Two-electron density-matrix bounds for HNCHF with its H1–N–C–F dihedral at 30°, (4e, 4o)

The model geometry is planar Cs, with these bond lengths in Å: C–N 1.25; C–F 1.34; N–H1 1.02; C–H2 1.09. Angles: F–C–N 125°, H2–C–N 124°, H1–N–C 112°. Dihedral: F–C–N–H1 0°. From there the two halves turn rigidly about C–N, until the dihedral H1–N–C–F is 30°. H is the Coulomb Hamiltonian of 4 electrons in the 4 natural orbitals of a singlet CASSCF/cc-pVDZ solution, with 10 inner orbitals kept full. This finite model is defined by its integrals in double precision, and its lower bounds say nothing about the continuum.

Orbitals (main atomic weights):
1: σ(C–N); N 2p 55%, C 2p 26%
2: π(C–N); N 2p 57%, C 2p 39%
3: π*(C–N); C 2p 54%, N 2p 40%
4: σ*(C–N); C 2s 29%, N 2p 28%, C 2p 22%

The determinant Φ with occupations |2200⟩ lies at −192.8965 hartree. E is H's lowest singlet eigenvalue, in millihartree (mEh) from there, and −E will be called the correlation energy. How closely does each positivity condition bound E, and what does it forbid?

Energy bounds are rounded outwards (lower ones down, upper ones up). The gaps and percentages that follow come from the printed numbers, and are rounded down where marked ≥.

⟨H⟩ is linear in the one- and two-electron density matrices (the moments), so its minimum under conditions that every state obeys is a lower bound, here certified in interval arithmetic. The minimizing moments are called the optimum. With annihilators a, occupations n = a†a and their total N, ⟨B†B⟩ ≥ 0 for any linear combination B of monomials aa (D), a†a† (Q) or a†a (G). For aaa (T1) or a†aa (T2), the three-electron terms cancel in ⟨B†B + BB†⟩ ≥ 0. The moments are spin-invariant, and obey the sum rules ⟨X(N − 4)⟩ = ⟨XS_z⟩ = 0 for X = 1 or a†a. So the 4 electrons form 3 singlet and 3 triplet pairs, as do the 4 holes. The 86 distinct moments fill blocks of these sizes.
operators | size
D, Q, spin 0 | 10
D, Q, spin 1 | 6
G, spin 0 | 16
G, spin 1 | 16
T1, spin 1/2 | 20
T1, spin 3/2 | 4
T2, spin 1/2 | 64
T2, spin 3/2 | 24

H couples Φ by V = 165 mEh to a function with occupations |2020⟩ that lies Δ = 809 above it, so those two alone reach about Δ/2 − √(V² + Δ²/4) = −32. Full CI (20 singlet functions) gives a state Ψ with the leading weights |2200⟩ 0.957, |2020⟩ 0.028, |1111⟩ 0.010, |0202⟩ 0.0036, |0022⟩ 0.00034, |2002⟩ 0.00024 and occupations 1.982, 1.933, 0.067, 0.018. Ψ proves E ≤ −64.0421 and is numerically exact, so a lower bound's gap to that is its own slack. Among cheaper upper bounds, CISD (15 functions) gives −62.82 and CISDT (19 functions) gives −62.88.

In the ladder, Pauli caps each spin orbital at one electron. An eigenvalue is the least value of a condition's mean square over B with coefficients of norm 1, and the last column has those below −10⁻⁵ of the next two conditions, at each optimum.
conditions | E ≥ | gap | gap over −E | seconds | eigenvalues
D | −282 | 217.9579 | 340% | 0.02 | Q −0.91, G −1.9
D+Pauli | −282 | 217.9579 | 340% | 0.02 | Q −0.91, G −1.9
DQ | −187.9 | 123.8579 | 193% | 0.03 | G −0.29, T1 −0.13
DG | −66.49 | 2.4479 | 3.8% | 0.05 | Q −0.0090, T1 −0.0081
DQG | −65.423 | 1.3809 | 2.2% | 0.06 | T1 −0.0020, T2 −0.0034
DQG+T1 | −64.545 | 0.5029 | 0.79% | 0.08 | T2 −0.00055
DQG+T2 | −64.0585 | 0.0164 | 0.026% | 0.2 | –
DQG+T1+T2 | −64.0585 | 0.0164 | 0.026% | 0.2 | –

The D+Pauli optimum violates Q, for example on orbitals 1 [σ(C–N)] and 2 [π(C–N)]. Take B₁ = a†₂↑a†₂↓ and B₂ = a†₁↑a†₁↓.
rounded mean of | Ψ | D+Pauli
B₁†B₁ = (1−n₂↑)(1−n₂↓) = 1 − n₂↑ − n₂↓ + n₂↑n₂↓ | 0.029 | 0.523
B₂†B₂ = (1−n₁↑)(1−n₁↓) = 1 − n₁↑ − n₁↓ + n₁↑n₁↓ | 0.004 | 0.518
B₁†B₂ = a₂↓a₂↑a†₁↑a†₁↓ = a†₁↑a†₁↓a₂↓a₂↑ | 0.003 | −1.427
In the last column the cross term's size exceeds the Cauchy–Schwarz limit √(0.523×0.518) = 0.520. For B = B₁ + B₂, ⟨B†B⟩ = 0.523 + 0.518 − 2×1.427 = −1.813, against 0.039 in Ψ. In all, Q closes 43% of the D+Pauli gap. Imposing this 2×2 block alone gives E ≥ −208.5, or 78% of the gain from Q. All of Q on these 2 orbitals gives E ≥ −196.6, or 91% of that gain.

The DQ optimum violates G, for example on orbitals 1 [σ(C–N)], 2 [π(C–N)], 3 [π*(C–N)] and 4 [σ*(C–N)]. Take B₁ = a†₄↓a₁↓, B₂ = a†₃↑a₂↑ and B₃ = a†₁↑a₄↑.
rounded mean of | Ψ | DQ
B₁†B₁ = n₁↓(1−n₄↓) = n₁↓ − n₁↓n₄↓ | 0.990 | 0.950
B₂†B₂ = n₂↑(1−n₃↑) = n₂↑ − n₂↑n₃↑ | 0.966 | 0.950
B₃†B₃ = (1−n₁↑)n₄↑ = n₄↑ − n₁↑n₄↑ | 0.008 | 0.050
B₁†B₂ = a†₁↓a₄↓a†₃↑a₂↑ = −a†₁↓a†₃↑a₄↓a₂↑ | 0.008 | 0.000
B₁†B₃ = a†₁↓a₄↓a†₁↑a₄↑ = a†₁↑a†₁↓a₄↓a₄↑ | −0.061 | −0.219
B₂†B₃ = a†₂↑a₃↑a†₁↑a₄↑ = −a†₁↑a†₂↑a₄↑a₃↑ | −0.035 | −0.219
For B = B₁ + B₂ + 4B₃, the last column gives ⟨B†B⟩ = 0.950 + 0.950 + 16×0.050 + 2×0.000 − 8×0.219 − 8×0.219 = −0.804, against 1.332 in Ψ. In all, G closes 99% of the DQ gap. Imposing this 3×3 block alone gives E ≥ −158.4, or 24% of the gain from G.

The DG optimum violates Q, for example on orbitals 1 [σ(C–N)], 2 [π(C–N)] and 3 [π*(C–N)]. Take B₁ = a†₃↑a†₃↓, B₂ = a†₂↑a†₂↓ and B₃ = a†₁↑a†₁↓.
rounded mean of | Ψ | DG
B₁†B₁ = (1−n₃↑)(1−n₃↓) = 1 − n₃↑ − n₃↓ + n₃↑n₃↓ | 0.9613 | 0.9605
B₂†B₂ = (1−n₂↑)(1−n₂↓) = 1 − n₂↑ − n₂↓ + n₂↑n₂↓ | 0.0286 | 0.0336
B₃†B₃ = (1−n₁↑)(1−n₁↓) = 1 − n₁↑ − n₁↓ + n₁↑n₁↓ | 0.0041 | 0.0057
B₁†B₂ = a₃↓a₃↑a†₂↑a†₂↓ = a†₂↑a†₂↓a₃↓a₃↑ | −0.1649 | −0.1739
B₁†B₃ = a₃↓a₃↑a†₁↑a†₁↓ = a†₁↑a†₁↓a₃↓a₃↑ | −0.0132 | −0.0284
B₂†B₃ = a₂↓a₂↑a†₁↑a†₁↓ = a†₁↑a†₁↓a₂↓a₂↑ | 0.0031 | −0.0030
For B = B₁ + 4B₂ + 3B₃, the last column gives ⟨B†B⟩ = 0.9605 + 16×0.0336 + 9×0.0057 − 8×0.1739 − 6×0.0284 − 24×0.0030 = −0.0842, against 0.1318 in Ψ. In all, Q closes 44% of the DG gap. Imposing this 3×3 block alone gives E ≥ −66.042, or 42% of the gain from Q. All of Q on these 3 orbitals gives E ≥ −66.004, or 46% of that gain.

The DQG optimum violates T1, for example on orbitals 2 [π(C–N)], 3 [π*(C–N)] and 4 [σ*(C–N)]. Take B₁ = a₄↑a₃↑a₂↓ and B₂ = a₄↓a₃↑a₂↑ (braces are anticommutators).
rounded mean of | Ψ | DQG
{B₁†, B₁} = n₂↓n₃↑n₄↑ + (1−n₂↓)(1−n₃↑)(1−n₄↑) = 1 − n₂↓ − n₃↑ − n₄↑ + n₂↓n₃↑ + n₂↓n₄↑ + n₃↑n₄↑ | 0.0024 | 0.0015
{B₂†, B₂} = n₂↑n₃↑n₄↓ + (1−n₂↑)(1−n₃↑)(1−n₄↓) | 0.0010 | 0.0009
{B₁†, B₂} = [n₃↑ + (1−n₃↑)]a†₂↓a†₄↑a₄↓a₂↑ = a†₂↓a†₄↑a₄↓a₂↑ | 0.0016 | 0.0018
For B = B₁ − B₂, the last column gives ⟨B†B + BB†⟩ = 0.0015 + 0.0009 − 2×0.0018 = −0.0012, against 0.0002 in Ψ. In all, T1 closes 64% of the DQG gap. Imposing this 2×2 block alone gives E ≥ −65.332, or 10% of the gain from T1. All of T1 on these 3 orbitals gives E ≥ −65.205, or 25% of that gain.

T2 closes 99% of the DQG gap. Its eigenvalue −0.0034 at that optimum belongs to B = 0.60 a†₂↓a₃↓a₂↑ − 0.35 n₂↑a₃↑ − 0.30 n₃↑a₂↑ − 0.29 a†₁↓a₄↓a₂↑ + 0.25 n₂↓a₃↑ + …

T2 closes 97% of the DQG+T1 gap. Its eigenvalue −0.00055 at that optimum belongs to B = 0.62 n₃↑a₂↑ − 0.34 a†₂↓a₃↓a₂↑ + 0.33 a†₃↓a₃↑a₂↓ + 0.29 n₃↓a₂↑ + 0.21 n₂↑a₃↑ + …

The optima's moments, here and above, are uncertified. In this selection, n with no arrow counts both spins, and S is an orbital's spin.
rounded mean of | Ψ | DQG+T1+T2 | DQG+T1 | DQG | DQ
n₁ | 1.982 | 1.982 | 1.981 | 1.981 | 1.899
n₂ | 1.933 | 1.933 | 1.932 | 1.929 | 1.899
n₃ | 0.067 | 0.067 | 0.068 | 0.071 | 0.101
n₄ | 0.018 | 0.019 | 0.019 | 0.019 | 0.101
a†₃↑a†₃↓a₂↓a₂↑ | −0.165 | −0.165 | −0.165 | −0.171 | −0.219
a†₄↑a†₄↓a₁↓a₁↑ | −0.061 | −0.062 | −0.062 | −0.066 | −0.219
a†₄↑a†₄↓a₂↓a₂↑ | −0.016 | −0.015 | −0.015 | −0.016 | −0.011
S₁·S₄ | −0.006 | −0.006 | −0.007 | −0.006 | 0.000

So −64.0585 ≤ E ≤ −64.0421. CISD provably holds at least 62.82/65.423 ≥ 96.0% of the correlation energy by DQG, and 62.82/64.0585 ≥ 98.0% by DQG+T1+T2.